Bounds on the spin states of two spin-1/2 ions joined by a ligand at 100°

The cluster has four orbitals and six electrons, with model parameters in eV:
- ions A and B: orbital d₁ at ε = −3; U = 8
- ligand L: orbitals x and y at ε = −6; U = 3, J = 0.6
Each atom has Σ εᵢnᵢ + U Σ nᵢ↑nᵢ↓, plus Kanamori's (U − 5J/2)nᵢnⱼ − 2J Sᵢ·Sⱼ + J(c†ᵢ↑c†ᵢ↓cⱼ↓cⱼ↑ + h.c.) for each pair of its orbitals. The hopping −t Σσ (c†ᵢσ cⱼσ + h.c.) has t = 0.61 for A(d₁)–L(x); t = −0.61 for B(d₁)–L(x); t = 0.51 for A(d₁)–L(y) and B(d₁)–L(y); t = −0.1 for A(d₁)–B(d₁).

E(S) is this finite model's lowest energy with total spin S, measured from −18 eV, the rounded minimum without hopping. Which spin is lowest, and how much of the Hilbert space does a proof need?

Bounds are rounded outwards (lower ones down, upper ones up, after a tiny safety margin that can shift even round values). Unless stated otherwise, differences and percentages come from the printed numbers.

Write n(s) for an atom with n electrons and spin s. The atomic multiplets used below are
- A and B: 0(0) at 0; 1(1/2) at −3; 2(0) at 2
- L: 2(1) at −10.8; 2(0) at −9.6 and −8.4; 3(1/2) at −12; 4(0) at −12

Sort the states of spin S into classes by the multiplet on each atom, merging classes that differ by a symmetry of the bond pattern. If a state's parts have lengths xₖ, then ⟨H⟩ ≥ Σ fₖxₖ² − 2Σ τₖₗxₖxₗ, where fₖ is class k's atomic energy and τₖₗ, for l < k, is the norm of the hopping between two classes. So this comparison matrix's lowest eigenvalue bounds E(S) from below. The matrix has five classes for S = 0 and three classes for S = 1. Hopping within a class lowers f by the amount shown.

class | A L B | f | τ to earlier rows, S = 0 | τ to earlier rows, S = 1 | x² at the bound, S = 0 | true weight
1 | 1(1/2) 4(0) 1(1/2) | 0 | – | – | 0.943 | 0.954
2 | 2(0) 3(1/2) 1(1/2) | 5 | 1.12 to 1, 0.100 within | 1.12 to 1, 0.100 within | 0.053 | 0.045
3 | 2(0) 4(0) 0(0) | 8 | 0.200 to 1, 1.12 to 2 | no such state | 0.003 | 0.0004
4 | 2(0) 2(1) 2(0) | 11.2 | no such state | 1.12 to 2 | – | –
5 | 2(0) 2(0) 2(0) | 12.4 | 1.12 to 2 | no such state | 0.0004 | 0.0004
6 | 2(0) 2(0) 2(0) | 13.6 | 1.12 to 2 | no such state | 0.0004 | <10⁻⁵

With their entries unrounded, the matrices' lowest eigenvalues are at least −0.2791 and −0.2509. Next, keep all states below a cut in f. Alone they give an upper bound. Keeping their coupling to the rest, whose own block is replaced by floors from its comparison matrix, gives a lower bound. For S = 0 the cuts keep 1, 5 and 7 of 10 states. The last row is a verified diagonalization, and the others took 0.03 s in all.

method | E(0) | E(1)
classes by charge alone | ≥ −0.2753 | ≥ −0.2509
classes by multiplet | ≥ −0.2791 | ≥ −0.2509
cut at 1 eV | [−0.280, 0.001] | [−0.251, 0.001]
cut at 6 eV | [−0.2482, −0.2405] | [−0.2470, −0.2421]
cut at 10 eV | [−0.2482, −0.2436] | [−0.2470, −0.2421]
all states | [−0.24818, −0.24817] | [−0.24691, −0.24690]

For S = 0 the multiplet bound misses the last row's upper end by 0.03093 eV, or 12% of |E(0)|, which measures the gain from hopping. Making the true state's couplings between classes all negative accounts for 10% of the unrounded slack; that part is interference around loops of classes. Finer classes needn't help: for S = 0, splitting the charge classes by multiplet lowers the bound. The ground state is a singlet, and the triplet is 1.26 to 1.28 meV higher. Given its upper bound, the rows down to the cut at 6 eV already exclude the other spin shown.

With every hopping scaled, the bound by multiplet and a numerical eigenvector give these brackets.

factor | E(0) | E(1) | width/|E(0)|
0.25 | [−0.01642, −0.01604] | [−0.01586, −0.01579] | 2.4%
0.5 | [−0.0670, −0.0636] | [−0.06341, −0.06288] | 5.3%
1.5 | [−0.651, −0.538] | [−0.552, −0.539] | 21%
2 | [−1.185, −0.918] | [−0.949, −0.922] | 29%